Weighted cluster bounds for the Kondo lattice model on the tetragonal lattice of chains at n = 3/4

Spin-½ electrons move on an infinite three-dimensional lattice. Each site i also has a localized spin ½, labelled i′. The bond vectors, in the lattice basis, are of two types:
  α (chains): (1,0,0), with t = 1
  β (between chains): (0,1,0), (0,0,1), with t = 0.5
Each site has six bonds.

  H = −Σ_bonds t T_ij + Σ_sites J_K S_i·S_i′,

with T_ij = Σ_σ (c†_iσ c_jσ + h.c.), n_i = n_i↑ + n_i↓ and S_i the spin at i. Here J_K = −2. There are n = 3/4 electrons per site, and e is the ground-state energy per site. How well do clusters of 2 to 6 sites, and stars, bound e from below?

Bounds are rounded outwards (lower ones down, upper ones up), and levels are rounded down unless marked “about”. Unless stated otherwise, gaps and percentages come from the printed numbers.

Single bonds. Sharing each site's terms equally among its bonds writes H − μ Σ n_i, with μ = −2.7, as a sum of two-site operators h.
  α, 1 per cell: h = −T_12 − (1/3)(S_1·S_1′ + S_2·S_2′) + 0.45(n_1 + n_2). With N = 0 to 4 electrons the lowest levels are 0, −19/30, −1.1179, 4/15 and 1.8.
  β, 2 per cell: h = −0.5 T_12 − (1/3)(S_1·S_1′ + S_2·S_2′) + 0.45(n_1 + n_2). The levels are 0, −2/15, −0.1311, 23/30 and 1.8.
A cell has ⟨Σ n_i⟩ = 0.75, so e ≥ −1.1179 + 2 × (−0.1334) − 2.7 × 0.75 = −3.4097.

Stars. Give each site its own terms, with μ = −0.5, and half of each of its bonds. Its neighbours then enter through a single orbital 2, with hopping ½√(Σt²).
  Σt² = 2 × 1² + 4 × 0.5², so h = −√0.75 T_12 − 2 S_1·S_1′ + 0.5 n_1, with lowest levels 0, −0.5√3 ≥ −0.8661, −1.4263, −0.5 and 1 for N = 0 to 4.
So e ≥ −1.4263 − 0.5 × 0.75 = −1.8013.

Upper bounds come from trial states. Uncorrelated sites, filled at random so as to minimize just the on-site terms, have energy −0.375. A Fermi sea among frozen local spins (hardly any net spin) gives e ≤ −1.4392. Separate rods holding 1/2 of the bonds, in matrix-product states of bond dimension 50, give e ≤ −1.3147. A gap is the distance from a lower bound to −1.4392, relative to the energy −0.375 + 1.4392 = 1.0642 gained over the uncorrelated sites.

Anderson's clusters. Averaging a ground state over the lattice's symmetries keeps its energy and gives equivalent terms equal means. So if a cluster operator h has the same total coefficient, for each type of term, as one cell of H − μ Σ n_i, then e − 0.75μ = ⟨h⟩, which is at least the lowest level λ of h over all sectors of particle number and Sᶻ. Each bound has its own best μ, and a cluster's means refer to a mixture of the lowest states of h with the right density. The table gives the lower bound on e when each total is shared equally, and when the shares are optimized. Sites are named by position, so 100 is the site at (1,0,0).
row | sites | shape | bonds | largest sector | equal weights | optimized | gap | seconds
(a) | 000 001 100 | path | 1α 1β | 56 | −2.9218 | −2.8212 | 130% | 0.1
(b) | 000 001 100 101 | 4-ring | 2α 2β | 346 | −2.1713 | −2.1713 | 69% | 0.1
(c) | 010 100 110 210 | star | 2α 1β | 346 | −2.6091 | −2.4541 | 95% | 0.4
(d) | 000 001 100 101 200 | 4-ring, one dangling site | 3α 2β | 2252 | −2.3298 | −2.1597 | 68% | 5
(e) | 011 101 110 111 211 | star | 2α 2β | 2252 | −2.2003 | −2.0494 | 57% | 3
(f) | 000 001 100 101 200 201 | two 4-rings | 4α 3β | 15184 | −2.1586 | −2.1176 | 64% | 51
(g) | 011 101 110 111 112 211 | star | 2α 3β | 15184 | −2.0541 | −1.8876 | 42% | 210
With equal weights (d) and (e) each lose to some smaller cluster. Optimized, (e) with 5 sites beats every equal-weight row. At equal size, optimized (e) beats (d) and (g) beats (f) despite having fewer bonds. No row reaches the star bound.

Number the sites as listed, from 1. Row (a) has bonds α 13, β 12. Its optimized weights, at μ = −0.97, round to
  h = −T_13 − T_12 − 1.42 S_1·S_1′ − 0.29 S_2·S_2′ − 0.29 S_3·S_3′ + 0.83 n_1 + 0.07 n_2 + 0.07 n_3.
With 0, 1, 2, … electrons the lowest levels are about 0.00, −1.20, −2.095, −2.091, −1.95, −0.23, 1.94. The proved minimum gives e ≥ −2.0946 − 0.97 × 0.75 = −2.8221. A separate certificate, not shown, has less rounded coefficients, and its own minimum over all particle numbers gives −2.8212.

Row (c) has bonds α 13 34, β 23. Its optimized weights, at μ = −0.97, round to
  h = −(T_13 + T_34)/2 − T_23 − 0.56 S_2·S_2′ − 1.44 S_3·S_3′ + 0.19 n_2 + 0.78 n_3.
The levels are about 0.00, −1.01, −1.727, −1.727, −1.727, −1.699, −1.60, −0.05, 1.94. The proved minimum gives e ≥ −1.7266 − 0.97 × 0.75 = −2.4541.

Row (e) has bonds α 14 45, β 24 34. In its certificate, at μ = −0.6, h is the sum over rows of the coefficient times the average of the operators.
operators | equal share | mean at equal shares (uncertified) | optimized coefficient, rounded
S_i·S_i′, total −2:
  S_1·S_1′, S_5·S_5′ | 2/5 | 0.13 | 0
  S_2·S_2′, S_3·S_3′ | 2/5 | 0.13 | 0
  S_4·S_4′ | 1/5 | 0.04 | −2
n_i, total 0.6:
  n_1, n_5 | 2/5 | 0.69 | 0
  n_2, n_3 | 2/5 | 0.69 | 0
  n_4 | 1/5 | 0.99 | 0.6
The terms that leave no choice add −(T_14 + T_45)/2 − (T_24 + T_34)/2.
The levels are about 0.00, −0.95, −1.599, −1.599, −1.599, −1.599, −1.599, −1.599, −1.599, −0.49, 1.20. The proved minimum gives e ≥ −1.5994 − 0.6 × 0.75 = −2.0494. Equal weights let ⟨n_4⟩ exceed ⟨n_2⟩ by 0.30, and the optimum brings both to about 0.75.

Reweighting (e) gains 0.1509, or 20% of its gap at equal weights. By the unrounded bounds of separate runs, reweighting only S_i·S_i′ gives 51% of that gain and only n_i gives 37%.

The gap 0.6102 of (e) splits among the terms of H by the difference of their uncertified means:
term | coefficient per site | mean in the bound | in the best trial state | part of the gap
T_ij on α bonds | −1 | 0.931 | 0.928 | 0.003
T_ij on β bonds | −1 | 0.931 | 0.370 | 0.561
S_i·S_i′ | −2 | 0.094 | 0.071 | 0.046

Result: −1.8013 ≤ e ≤ −1.4392, a gap of 34%. The lower bound comes from the stars, as worked above.